One electron in SO₃³⁹⁺, with neighbouring nuclei 0.5 bohr apart

Nuclei of charges 16, 8, 8 and 8 are fixed with the last three 0.5 bohr from the first, along x, −x and y. In atomic units and in the continuum, an electron has h = −∇²/2 − Σ Zₖ/rₖ. Bound its lowest level E.

Final and intermediate bounds are rounded outwards (lower ones down, upper ones up), with their coefficients rounded in the safe direction and distances between nuclei down. Gaps come from the printed bounds.

1. The united atom. With kinetic shares 2/5, 1/5, 1/5, 1/5, h is an average of atoms of charge 40, so E ≥ −40²/2 = −800.

2. A ball around each nucleus. For any vector field F, −∇² ≥ div F − F². Take F outward, of size Z(1 − x²) with x = r/a, in disjoint balls of radius a, and zero outside. In a ball that leaves the potential −W, with W ≤ Z²(1 − x²)²/2 + 2Zx/a + Σ Zₖ/(dₖ − ax), summed over the other nuclei at distances dₖ. That sum is convex, so it lies below its chord. The resulting quartic is convex for x ≥ 0.6, and below that x² − x⁴/2 ≥ 0.82x². Outside the balls the attraction is harmonic, so it peaks on a surface, where it's below W. Hence E ≥ −max W.
Nucleus 1, a = 0.275: the chord runs from 24/0.5 = 48 to 24/0.225 ≤ 106.7, so
W ≤ 176 + 175.1x − 256x² + 128x⁴ ≤ max(176 + 175.1²/(4·209.92), 223.1) = 223.1.
Nuclei 2 and 3, a = 0.225: the chord runs from 16/0.5 + 8/0.7071 + 8 ≤ 51.32 to 16/0.275 + 8/0.4821 + 8/0.775 ≤ 85.10, so
W ≤ 83.32 + 104.9x − 64x² + 32x⁴ ≤ max(83.32 + 0.6·104.9 − 0.36·52.48, 156.22) ≤ 156.3.
Nucleus 4, a = 0.225: the chord runs from 16/0.5 + 16/0.7071 ≤ 54.63 to 16/0.275 + 16/0.4821 ≤ 91.37, so
W ≤ 86.63 + 107.9x − 64x² + 32x⁴ ≤ max(86.63 + 0.6·107.9 − 0.36·52.48, 162.53) ≤ 162.6.
So E ≥ −223.1.

3. A trial state. Put e^(−s) at nucleus 1, with s = 16r. Its kinetic energy is (1/2)·16², and its potential is 16·v(s), with v = 1/s − (1/s + 1)e^(−2s).
Charge 16 at the centre: v = 1.
Charge 24 at distance 0.5: s = 8 and v ≥ 0.12499.
So E ≤ (1/2)·16² − 16·(16 + 24·0.12499) ≤ −175.9.

Result: −223.1 ≤ E ≤ −175.9. Relative to the trial state's total binding, 175.9, the gaps are 355% (united atom) and 26.8% (balls). The nuclei repel by 384/0.5 + 128/(0.5√2) + 64 ≥ 1013.0, so the total is at least 789.9, above the −128 of separated nuclei.

Second case. Nuclei of charges 16, 8, 8 and 8 are fixed with the last three 2 bohr from the first, along x, −x and y.

1. The united atom. As in the last case.

2. A ball around each nucleus.
Nucleus 1, a = 1.1: the chord runs from 24/2 = 12 to 24/0.9 ≤ 26.67, so
W ≤ 140 + 43.77x − 256x² + 128x⁴ ≤ max(140 + 43.77²/(4·209.92), 55.77) ≤ 142.3.
Nuclei 2 and 3, a = 0.9: the chord runs from 16/2 + 8/2.828 + 8/4 ≤ 12.83 to 16/1.1 + 8/1.928 + 8/3.1 ≤ 21.28, so
W ≤ 44.83 + 26.23x − 64x² + 32x⁴ ≤ max(44.83 + 26.23²/(4·52.48), 39.06) ≤ 48.2.
Nucleus 4, a = 0.9: the chord runs from 16/2 + 16/2.828 ≤ 13.66 to 16/1.1 + 16/1.928 ≤ 22.85, so
W ≤ 45.66 + 26.97x − 64x² + 32x⁴ ≤ max(45.66 + 26.97²/(4·52.48), 40.63) ≤ 49.2.
So E ≥ −142.3.

3. A trial state. Put e^(−s) at nucleus 1, with s = 16r. Its kinetic energy is (1/2)·16², and its potential is 16·v(s), with v = 1/s − (1/s + 1)e^(−2s).
Charge 16 at the centre: v = 1.
Charge 24 at distance 2: s = 32 and v ≥ 0.031249.
So E ≤ (1/2)·16² − 16·(16 + 24·0.031249) ≤ −139.9.

Result: −142.3 ≤ E ≤ −139.9. Relative to the trial state's total binding, 139.9, the gaps are 472% (united atom) and 1.7% (balls). A Gaussian basis gives −140.0 (uncertified), 2.3 above the lower bound and 0.1 below the upper. The nuclei repel by 384/2 + 128/(2√2) + 64/4 ≥ 253.2, so the total is at least 110.9, above the −128 of separated nuclei.

Third case. Nuclei of charges 16, 8, 8 and 8 are fixed with the last three 3 bohr from the first, along x, −x and y.

1. The united atom. As in the last case.

2. A ball around each nucleus.
Nucleus 1, a = 1.5: the chord runs from 24/3 = 8 to 24/1.5 = 16, so
W ≤ 136 + 29.34x − 256x² + 128x⁴ ≤ max(136 + 29.34²/(4·209.92), 37.34) ≤ 137.1.
Nuclei 2 and 3, a = 1.5: the chord runs from 16/3 + 8/4.242 + 8/6 ≤ 8.553 to 16/1.5 + 8/2.742 + 8/4.5 ≤ 15.37, so
W ≤ 40.553 + 17.49x − 64x² + 32x⁴ ≤ max(40.553 + 17.49²/(4·52.48), 26.043) ≤ 42.1.
Nucleus 4, a = 1.5: the chord runs from 16/3 + 16/4.242 ≤ 9.106 to 16/1.5 + 16/2.742 ≤ 16.51, so
W ≤ 41.106 + 18.08x − 64x² + 32x⁴ ≤ max(41.106 + 18.08²/(4·52.48), 27.186) ≤ 42.7.
So E ≥ −137.1.

3. A trial state. Put e^(−s) at nucleus 1, with s = 16r. Its kinetic energy is (1/2)·16², and its potential is 16·v(s), with v = 1/s − (1/s + 1)e^(−2s).
Charge 16 at the centre: v = 1.
Charge 24 at distance 3: s = 48 and v ≥ 0.020833.
So E ≤ (1/2)·16² − 16·(16 + 24·0.020833) ≤ −135.9.

Result: −137.1 ≤ E ≤ −135.9. Relative to the trial state's total binding, 135.9, the gaps are 489% (united atom) and 0.88% (balls). A Gaussian basis gives −136.0 (uncertified). The nuclei repel by 384/3 + 128/(3√2) + 64/6 ≥ 168.8, so the total is at least 31.7, above the −128 of separated nuclei.